Bounds on the magnetization curve of the spin-1/2 Heisenberg antiferromagnet on the frustrated bilayer triangular lattice, J = (1/8, 1, 1/8)

Spins 1/2 sit on the infinite frustrated bilayer triangular lattice. Its 2D cell has two sites (A1, A2), and A1(1,0) is A1 shifted by (1,0) cells. Each cell's 13 bonds form three symmetry classes:
class 1, J₁ = 1/8: A1–A1(1,0), A1–A1(0,1), A1–A1(1,−1), A2–A2(1,0), A2–A2(0,1), A2–A2(1,−1) (in a layer, making separate nets)
class 2, J₂ = 1: A1–A2 (rungs, making dimers)
class 3, J₃ = 1/8: A1–A2(1,0), A1–A2(−1,0), A1–A2(0,1), A1–A2(0,−1), A1–A2(1,−1), A1–A2(−1,1) (diagonals between the layers, making a connected net)
H = Σ J Sᵢ·Sⱼ − h Σ Sᶻᵢ counts each bond once, with ħ = 1. Bound the ground-state energy per site e at every h ≥ 0, and the field h* at which all spins become polarized.

Decimal bounds and ranges are rounded outwards (lower ends down, upper ends up). Gaps come from the rounded bounds.

Let c₁, c₂, c₃ be the mean of ⟨S·S⟩ over each class, and m that of ⟨Sᶻ⟩. Then e = (3/8)c₁ + (1/2)c₂ + (3/8)c₃ − hm. A piece with total spin T has Tᶻ ≤ T, so any rising line under its levels, plotted against T, is an operator inequality in Tᶻ. Averaged over the piece's symmetry copies, it holds for these means in any state. S₁, S₂, … are a piece's spins as listed, and a sum of spins shares its letter with its quantum number.

The bond A1–A1(1,0) has levels −3/4, 1/4 at T = 0, 1, so c₁ ≥ max[−3/4, 2m − 3/4].
The bond A1–A2 likewise gives c₂ ≥ max[−3/4, 2m − 3/4].
The bond A1–A2(1,0) likewise gives c₃ ≥ max[−3/4, 2m − 3/4].
(a) On the 5-site simplex {A1, A2, A1(1,0), A2(1,0), A2(0,1)}, T = S₁+…+S₅ gives (the sum of all pairs' products among S₁, S₂, S₃, S₄, S₅) = (1/2)T(T+1) − 15/8. Its lowest level for each T is −3/2, 0, 5/2 at T = 1/2, 3/2, 5/2, and Tᶻ averages to 5m. So
  4c₁ + 2c₂ + 4c₃ ≥ max[−3/2, (15/2)m − 9/4, (25/2)m − 15/4].

Minimizing e under these, with c₁ ≤ 1/4, c₂ ≤ 1/4, c₃ ≤ 1/4 and |m| ≤ 1/2, gives a broken line:
h | optimal c₁, c₂, c₃ | optimal m | e ≥
0 to 5/8 | 1/4, −3/4, −1/4 | 0 | −3/8
5/8 to 85/64 | 1/4, −11/20, −7/20 | 1/10 | −5/16 − (1/10)h
85/64 to 115/64 | 9/40, −3/20, −3/20 | 3/10 | −3/64 − (3/10)h
above 115/64 | 1/4, 1/4, 1/4 | 1/2 | 5/16 − (1/2)h
As e is concave in h, and its slope is at least −1/2, only the corners need proof, each by a positive combination of the inequalities:
  h = 0: e = (5/16)c₂ + (3/16)(2c₁ + c₂ + 2c₃) ≥ −15/64 − 9/64 = −3/8
  h = 5/8: e = (5/16)(c₂ − 2m) + (3/16)(2c₁ + c₂ + 2c₃) ≥ −15/64 − 9/64 = −3/8
  h = 85/64: e = (5/16)(c₂ − 2m) + (3/64)(8c₁ + 4c₂ + 8c₃ − 15m) ≥ −15/64 − 27/128 = −57/128
  h = 115/64: e = (5/16)(c₂ − 2m) + (3/64)(8c₁ + 4c₂ + 8c₃ − 25m) ≥ −15/64 − 45/128 = −75/128

Trial states give upper bounds. In the cone state the spins have azimuth 0° at A1, 180° at A2 in every cell, and one polar angle θ. So e ≤ −(1/8) sin²θ + (5/16) cos²θ − (1/2)h cos θ, which is least at cos θ = (4/7)h, up to 1.
State 1 has each class-2 bond at its lowest level with T = Tᶻ = 0: c₁ = 0, c₂ = −3/4, c₃ = 0 and m = 0, so e ≤ −3/8.
State 2 has all spins up: c₁ = 1/4, c₂ = 1/4, c₃ = 1/4 and m = 1/2, so e ≤ 5/16 − (1/2)h.

The pieces are added one at a time below. Gaps are relative to 0.375, the size of the trial energy at h = 0. The last column is what the inequalities allow once e is at most the trial energy, before that is rounded.
h | e ≥ from bonds | with (a) | e ≤ | gap | m over its saturated value
0 | −0.938 | −0.375 | −0.375 (state 1) | 0% | ≤ 0.00
0.5 | −0.938 | −0.375 | −0.375 (state 1) | 0% | ≤ 0.00
1 | −0.938 | −0.413 | −0.375 (state 1) | 10% | ≤ 0.43
1.5 | −0.938 | −0.497 | −0.446 (cone) | 14% | 0.16 to 0.94

For 0 < h < 5/8 the lower bound meets state 1, which proves a magnetization plateau at m = 0. Above h = 115/64 the lower bound equals the polarized state's energy, so h* ≤ 115/64. The cone is lower than that state up to h = 7/4. So 1.750 ≤ h* ≤ 1.797.